The Neumann gap of a polyomino of 22 squares

· · · A · · ·
· · · B · · ·
C · D E F G H
I J K · · · ·
L M N O · · ·
P Q R · · · ·
S T U V · · ·

With ∂ψ/∂n = 0 on the boundary of these 22 unit squares, the continuum −∇² has λ₁ = 0. Bound λ₂. Does the Payne–Weinberger bound for convex regions survive?

Bounds are rounded outwards (lower ones down, upper ones up). Widths and ratios come from the printed bounds.

Let m be the mean of ψ on a square. Over adjacent pairs, Σ(m − m′)² ≤ ∫|∇ψ|², and the variance within the squares is at most ∫|∇ψ|²/π². Adding the variances between and within them gives 1/λ₂ ≤ 1/a + 1/π², where a is the gap of the squares' graph Laplacian.

Dropping LM, MN, PQ, QR, ST and TU leaves a tree. Join every pair of squares by its path. By Cauchy–Schwarz, 22/a is at most the largest total length of the paths through one link.

link | smaller side | sizes | each side's summed distances to it | total length
JK | CIJLMPQST | 9, 13 | 18, 34 | 9×13 + 13×18 + 9×34 = 657
DK | ABDEFGH | 7, 15 | 15, 39 | 7×15 + 15×15 + 7×39 = 603
DE | ABEFGH | 6, 16 | 9, 54 | 6×16 + 16×9 + 6×54 = 564
IJ | CILPS | 5, 17 | 7, 53 | 5×17 + 17×7 + 5×53 = 469
KN | NORUV | 5, 17 | 7, 49 | 5×17 + 17×7 + 5×49 = 449
EF | FGH | 3, 19 | 3, 73 | 3×19 + 19×3 + 3×73 = 333
IL | LPS | 3, 19 | 3, 71 | 3×19 + 19×3 + 3×71 = 327
NR | RUV | 3, 19 | 3, 67 | 3×19 + 19×3 + 3×67 = 315
JM | MQT | 3, 19 | 3, 59 | 3×19 + 19×3 + 3×59 = 291
FG | GH | 2, 20 | 1, 92 | 2×20 + 20×1 + 2×92 = 244
LP | PS | 2, 20 | 1, 90 | 2×20 + 20×1 + 2×90 = 240
RU | UV | 2, 20 | 1, 86 | 2×20 + 20×1 + 2×86 = 232
MQ | QT | 2, 20 | 1, 78 | 2×20 + 20×1 + 2×78 = 216
BE | AB | 2, 20 | 1, 76 | 2×20 + 20×1 + 2×76 = 212
GH | H | 1, 21 | 0, 112 | 21 + 112 = 133
PS | S | 1, 21 | 0, 110 | 21 + 110 = 131
UV | V | 1, 21 | 0, 106 | 21 + 106 = 127
QT | T | 1, 21 | 0, 98 | 21 + 98 = 119
AB | A | 1, 21 | 0, 96 | 21 + 96 = 117
CI | C | 1, 21 | 0, 76 | 21 + 76 = 97
NO | O | 1, 21 | 0, 72 | 21 + 72 = 93

So a ≥ 22/657 and λ₂ ≥ 0.0333. The full Laplacian has the diagonal (1, 2, 1, 2, 3, 2, 2, 1, 3, 3, 3, 3, 4, 4, 1, 3, 4, 3, 2, 3, 3, 1). With 0.0697 taken off it, the pivots are 0.930, 0.855, 0.930, 1.93, 1.24, 1.13, 1.04, −0.029, 1.86, 2.39, 5.80, 2.26, 2.80, 3.33, 0.630, 2.36, 2.86, 1.96, 1.37, 1.36, 1.08, 0.0025. Only H's is negative, so a > 0.0697 and λ₂ ≥ 0.0692. From above, try a bilinear ψ with these corner values:

  ·   ·   ·  15  15   ·   ·   ·
  ·   ·   ·  14  14   ·   ·   ·
 −6  −6   5  10  14  19  23  24
 −6  −6   0   5  14  19  23  24
 −7  −6  −4  −4  −6   ·   ·   ·
 −8  −8  −7  −6  −5   ·   ·   ·
 −9  −9  −9  −9 −10   ·   ·   ·
−10 −10 −10 −10 −10   ·   ·   ·

Summed from A to V, ∫|∇ψ|² = (6 + 64 + 0 + 300 + 316 + 150 + 96 + 6 + 4 + 136 + 316 + 16 + 52 + 40 + 12 + 6 + 16 + 40 + 6 + 6 + 6 + 4)/6 = 799/3, ∫ψ² = (7572 + 6112 + 1296 + 1050 + 4312 + 9876 + 15924 + 19884 + 1408 + 640 + 172 + 1900 + 1432 + 1012 + 996 + 2604 + 2458 + 2182 + 3252 + 3252 + 3252 + 3424)/36 = 47005/18 and ∫ψ = 1/2. Without its mean, ψ gives λ₂ ≤ 0.102. On triangles of diameter h, Crouzeix–Raviart elements with Liu's correction, and conforming linear ones, give these lower and upper bounds:

h | edges | lower | upper | width/upper | time
1 | 149 | 0.078 | 0.104 | 25% | 20 ms
1/2 | 562 | 0.0851 | 0.0951 | 11% | 30 ms
1/4 | 2180 | 0.0879 | 0.0920 | 4.5% | 50 ms
1/8 | 8584 | 0.0890 | 0.0907 | 1.9% | 0.4 s (also bounding λ₃ to λ₆)

The farthest corners are 7 apart across and 5 in height. For a convex region, Payne and Weinberger would give λ₂ ≥ π²/74 = 0.133. Here that is false: it is 1.47 times the upper bound 0.0907, and the bilinear trial state already refutes it.